From DQG towards DQG+T1+T2, one inequality at a time: quartet BeP at 3.6 Å, (7e, 8o)

The bond is stretched from 2.09 to 3.6 Å. H is the Coulomb Hamiltonian of 7 electrons in the 8 natural orbitals of a ⁴A₂ CASSCF/cc-pVDZ solution, with 6 inner orbitals (4 a₁, 1 b₁, 1 b₂) kept full. This finite model is defined by its integrals in double precision, and its lower bounds say nothing about the continuum.

Orbitals (C2v labels; outer means beyond the valence shells):
1 (a₁): P 3sσ
2 (a₁): Be 2sσ
3 (a₁): P 3pσ
4 (b₁), 5 (b₂): P 3pπ
6 (a₁): Be 2pσ
7 (b₁), 8 (b₂): outer P dπ

The determinant Φ with occupations |22111000⟩ and unpaired spins up lies at −355.2778 hartree. E is H's lowest quartet eigenvalue, in millihartree (mEh) from there, and −E will be called the correlation energy. Starting from the DQG lower bound, how much does each short violated inequality of type T1 or T2 buy?

Energy bounds are rounded outwards (lower ones down, upper ones up). The gaps and percentages that follow come from the printed numbers.

⟨H⟩ is linear in the one- and two-electron density matrices (the moments), so its minimum under conditions that every state obeys is a lower bound, here certified in interval arithmetic. The minimizing moments are called the optimum. With annihilators a, occupations n = a†a and their total N, ⟨B†B⟩ ≥ 0 for any linear combination B of monomials aa (D), a†a† (Q) or a†a (G). For aaa (T1) or a†aa (T2), the three-electron terms cancel in ⟨B†B + BB†⟩ ≥ 0. With S_z = S = 3/2, the sum rules are ⟨X(N↑ − 5)⟩ = ⟨X(N↓ − 2)⟩ = ⟨XS₊⟩ = 0 for X = 1 or a†a.

Full CI (352 ⁴A₂ functions) gives a state Ψ with the leading weights |22111000⟩ 0.923, |20111200⟩ 0.043, |21111100⟩ 0.0058, |12021010⟩ 0.0049, |12012001⟩ 0.0049, |12201010⟩ 0.0045 and occupations 1.976, 1.897, 1.001, 1.000, 1.000, 0.101, 0.012, 0.012. Ψ proves E ≤ −43.6301 and is numerically exact, so a lower bound's gap to that is its own slack. DQG gives E ≥ −48.38, a gap of 11% of the correlation energy, and DQG+T1+T2 gives E ≥ −43.6553 (0.058%, in 7.8 s). Each step below finds a few monomials that expose a violation in the last optimum, imposes the condition on all their combinations (a small block of its matrix), and minimizes again. Progress is given as a share of the way from DQG to DQG+T1+T2. Moments are uncertified, and those of the DQG optimum include the occupations 1.978, 1.872, 1.001, 0.999, 0.999, 0.123, 0.014, 0.014.

Step 1. The optimum violates T2 on orbitals 1 [P 3sσ], 2 [Be 2sσ], 3 [P 3pσ] and 6 [Be 2pσ]. Take B₁ = a†₆↑a₂↓a₁↓ and B₂ = a†₃↑a₃↓a₁↓ (braces are anticommutators).
rounded mean of | Ψ | DQG
{B₁†, B₁} = n₁↓n₂↓(1−n₆↑) + (1−n₁↓)(1−n₂↓)n₆↑ = n₆↑ + n₁↓n₂↓ − n₁↓n₆↑ − n₂↓n₆↑ | 0.925 | 0.933
{B₂†, B₂} = n₁↓(1−n₃↑)n₃↓ + (1−n₁↓)n₃↑(1−n₃↓) | 0.005 | 0.004
{B₁†, B₂} = −[n₁↓ + (1−n₁↓)]a†₂↓a†₃↑a₆↑a₃↓ = −a†₂↓a†₃↑a₆↑a₃↓ | 0.052 | 0.109
In the last column the cross term's size exceeds the Cauchy–Schwarz limit √(0.933×0.004) = 0.061. For B = B₁ − 6B₂, ⟨B†B + BB†⟩ = 0.933 + 36×0.004 − 12×0.109 = −0.231, against 0.481 in Ψ. Then E ≥ −47.95, up by 0.43, and 9.1% of the way.

Step 2. The optimum violates T1 on orbitals 1 [P 3sσ], 4, 5 [P 3pπ] and 7, 8 [outer P dπ]. Take B₁ = a₅↑a₄↑a₁↓ and B₂ = a₈↑a₇↑a₁↓.
rounded mean of | Ψ | after step 1
{B₁†, B₁} = n₁↓n₄↑n₅↑ + (1−n₁↓)(1−n₄↑)(1−n₅↑) = 1 − n₁↓ − n₄↑ − n₅↑ + n₁↓n₄↑ + n₁↓n₅↑ + n₄↑n₅↑ | 0.977 | 0.983
{B₂†, B₂} = n₁↓n₇↑n₈↑ + (1−n₁↓)(1−n₇↑)(1−n₈↑) | 0.001 | −0.001
{B₁†, B₂} = [n₁↓ + (1−n₁↓)]a†₄↑a†₅↑a₈↑a₇↑ = a†₄↑a†₅↑a₈↑a₇↑ | 0.022 | 0.062
The last column's −0.001 for B₂ is already impossible, and the cross term makes it worse. For B = B₁ − 10B₂, ⟨B†B + BB†⟩ = 0.983 − 100×0.001 − 20×0.062 = −0.357, against 0.637 in Ψ. Then E ≥ −47.62, up by 0.33, and 16% of the way.

Step 3. The optimum violates T2 on orbitals 1 [P 3sσ], 3 [P 3pσ], 4 [P 3pπ] and 7 [outer P dπ]. Take B₁ = a†₄↓a₄↑a₁↓ and B₂ = a†₃↑a₇↑a₄↑.
rounded mean of | Ψ | after step 2
{B₁†, B₁} = n₁↓n₄↑(1−n₄↓) + (1−n₁↓)(1−n₄↑)n₄↓ = n₄↓ + n₁↓n₄↑ − n₁↓n₄↓ − n₄↑n₄↓ | 0.977 | 0.979
{B₂†, B₂} = (1−n₃↑)n₄↑n₇↑ + n₃↑(1−n₄↑)(1−n₇↑) | 0.005 | 0.002
{B₁†, B₂} = −[n₄↑ + (1−n₄↑)]a†₁↓a†₃↑a₇↑a₄↓ = −a†₁↓a†₃↑a₇↑a₄↓ | 0.071 | 0.078
For B = B₁ − 9B₂, the last column gives ⟨B†B + BB†⟩ = 0.979 + 81×0.002 − 18×0.078 = −0.263, against 0.104 in Ψ. Then E ≥ −47.55, up by 0.07, and 18% of the way.

Step 4. The optimum violates T2 on orbitals 1 [P 3sσ], 3 [P 3pσ], 5 [P 3pπ] and 8 [outer P dπ]. Take B₁ = a†₅↓a₅↑a₁↓ and B₂ = a†₃↑a₈↑a₅↑.
rounded mean of | Ψ | after step 3
{B₁†, B₁} = n₁↓n₅↑(1−n₅↓) + (1−n₁↓)(1−n₅↑)n₅↓ = n₅↓ + n₁↓n₅↑ − n₁↓n₅↓ − n₅↑n₅↓ | 0.977 | 0.980
{B₂†, B₂} = (1−n₃↑)n₅↑n₈↑ + n₃↑(1−n₅↑)(1−n₈↑) | 0.005 | 0.000
{B₁†, B₂} = −[n₅↑ + (1−n₅↑)]a†₁↓a†₃↑a₈↑a₅↓ = −a†₁↓a†₃↑a₈↑a₅↓ | −0.071 | −0.078
For B = B₁ + 8B₂, the last column gives ⟨B†B + BB†⟩ = 0.980 + 64×0.000 − 16×0.078 = −0.268, against 0.161 in Ψ. Then E ≥ −47.35, up by 0.20, and 22% of the way.

Step 5. The optimum violates T2 on orbitals 4, 5 [P 3pπ] and 7, 8 [outer P dπ]. Take B₁ = a†₅↑a₇↑a₅↓ and B₂ = a†₈↑a₅↓a₄↑.
rounded mean of | Ψ | after step 4
{B₁†, B₁} = (1−n₅↑)n₅↓n₇↑ + n₅↑(1−n₅↓)(1−n₇↑) = n₅↑ − n₅↑n₅↓ − n₅↑n₇↑ + n₅↓n₇↑ | 0.9781 | 0.9779
{B₂†, B₂} = n₄↑n₅↓(1−n₈↑) + (1−n₄↑)(1−n₅↓)n₈↑ | 0.0007 | 0.0001
{B₁†, B₂} = [n₅↓ + (1−n₅↓)]a†₇↑a†₈↑a₅↑a₄↑ = a†₇↑a†₈↑a₅↑a₄↑ | 0.0223 | 0.0535
In the last column the cross term's size exceeds the Cauchy–Schwarz limit √(0.9779×0.0001) = 0.0099. For B = B₁ − 12B₂, ⟨B†B + BB†⟩ = 0.9779 + 144×0.0001 − 24×0.0535 = −0.2917, against 0.5437 in Ψ. Then E ≥ −47.33, up by 0.02, and 22% of the way.

Step 6. The optimum violates T2 on orbitals 4, 5 [P 3pπ] and 7, 8 [outer P dπ]. Take B₁ = a†₄↑a₈↑a₄↓ and B₂ = a†₇↑a₅↑a₄↓.
rounded mean of | Ψ | after step 5
{B₁†, B₁} = (1−n₄↑)n₄↓n₈↑ + n₄↑(1−n₄↓)(1−n₈↑) = n₄↑ − n₄↑n₄↓ − n₄↑n₈↑ + n₄↓n₈↑ | 0.9781 | 0.9794
{B₂†, B₂} = n₄↓n₅↑(1−n₇↑) + (1−n₄↓)(1−n₅↑)n₇↑ | 0.0007 | −0.0006
{B₁†, B₂} = −[n₄↓ + (1−n₄↓)]a†₇↑a†₈↑a₅↑a₄↑ = −a†₇↑a†₈↑a₅↑a₄↑ | −0.0223 | −0.0532
The last column's −0.0006 for B₂ is already impossible, and the cross term makes it worse. For B = B₁ + 11B₂, ⟨B†B + BB†⟩ = 0.9794 − 121×0.0006 − 22×0.0532 = −0.2636, against 0.5722 in Ψ. Then E ≥ −47.30, up by 0.03, and 23% of the way.

Step 7. The optimum violates T1 on orbitals 1 [P 3sσ], 3 [P 3pσ], 4, 5 [P 3pπ] and 7, 8 [outer P dπ]. Take B₁ = a₈↑a₇↑a₅↓, B₂ = a₇↑a₃↑a₁↓ and B₃ = a₅↓a₅↑a₄↑, with {B₂†, B₃} = 0.
rounded mean of | Ψ | after step 6
{B₁†, B₁} = n₅↓n₇↑n₈↑ + (1−n₅↓)(1−n₇↑)(1−n₈↑) = 1 − n₅↓ − n₇↑ − n₈↑ + n₅↓n₇↑ + n₅↓n₈↑ + n₇↑n₈↑ | 0.9773 | 0.9816
{B₂†, B₂} = n₁↓n₃↑n₇↑ + (1−n₁↓)(1−n₃↑)(1−n₇↑) | 0.0058 | 0.0050
{B₃†, B₃} = n₄↑n₅↑n₅↓ + (1−n₄↑)(1−n₅↑)(1−n₅↓) | 0.0058 | 0.0047
{B₁†, B₂} = −[n₇↑ + (1−n₇↑)]a†₅↓a†₈↑a₃↑a₁↓ = −a†₅↓a†₈↑a₃↑a₁↓ | −0.0709 | −0.0768
{B₁†, B₃} = [n₅↓ + (1−n₅↓)]a†₇↑a†₈↑a₅↑a₄↑ = a†₇↑a†₈↑a₅↑a₄↑ | 0.0223 | 0.0528
For B = B₁ + 7B₂ − 5B₃, the last column gives ⟨B†B + BB†⟩ = 0.9816 + 49×0.0050 + 25×0.0047 − 14×0.0768 − 10×0.0528 = −0.2591, against 0.1909 in Ψ. Then E ≥ −47.16, up by 0.14, and 26% of the way.

Step 8. The optimum violates T2 on orbitals 1 [P 3sσ], 3 [P 3pσ], 4, 5 [P 3pπ] and 7, 8 [outer P dπ]. Take B₁ = a†₁↓a₈↑a₄↓, B₂ = a†₃↓a₅↑a₄↓ and B₃ = a†₇↑a₈↑a₃↑, with {B₂†, B₃} = 0.
rounded mean of | Ψ | after step 7
{B₁†, B₁} = (1−n₁↓)n₄↓n₈↑ + n₁↓(1−n₄↓)(1−n₈↑) = n₁↓ − n₁↓n₄↓ − n₁↓n₈↑ + n₄↓n₈↑ | 0.9769 | 0.9790
{B₂†, B₂} = (1−n₃↓)n₄↓n₅↑ + n₃↓(1−n₄↓)(1−n₅↑) | 0.0102 | 0.0071
{B₃†, B₃} = n₃↑(1−n₇↑)n₈↑ + (1−n₃↑)n₇↑(1−n₈↑) | 0.0110 | 0.0051
{B₁†, B₂} = −[n₄↓ + (1−n₄↓)]a†₃↓a†₈↑a₅↑a₁↓ = −a†₃↓a†₈↑a₅↑a₁↓ | −0.0681 | −0.0673
{B₁†, B₃} = [n₈↑ + (1−n₈↑)]a†₄↓a†₇↑a₃↑a₁↓ = a†₄↓a†₇↑a₃↑a₁↓ | −0.0709 | −0.0768
For B = B₁ + 4B₂ + 6B₃, the last column gives ⟨B†B + BB†⟩ = 0.9790 + 16×0.0071 + 36×0.0051 − 8×0.0673 − 12×0.0768 = −0.1838, against 0.1405 in Ψ. Then E ≥ −47.03, up by 0.13, and 29% of the way.

Some later steps, taken in the same way:
step | type | the block's lowest eigenvalue | E ≥ | of the way | gap over −E
10 | T1 | −0.0019 | −46.90 | 31% | 7.5%
15 | T1 | −0.0014 | −46.85 | 32% | 7.4%
20 | T1 | −0.0017 | −46.78 | 34% | 7.2%
30 | T1 | −0.00054 | −46.61 | 37% | 6.8%
40 | T2 | −0.00080 | −46.53 | 39% | 6.6%

At step 10, withdrawing the block of step 1, 2, 3, 4, 5, 6, 7 or 8 would cost 0.31, 0.10, 0.19, 0.16, under 0.01, under 0.01, 0.36 or 0.15 mEh. After step 40, the whole matrices still have an eigenvalue of −0.0048 in T1 and −0.0097 in T2.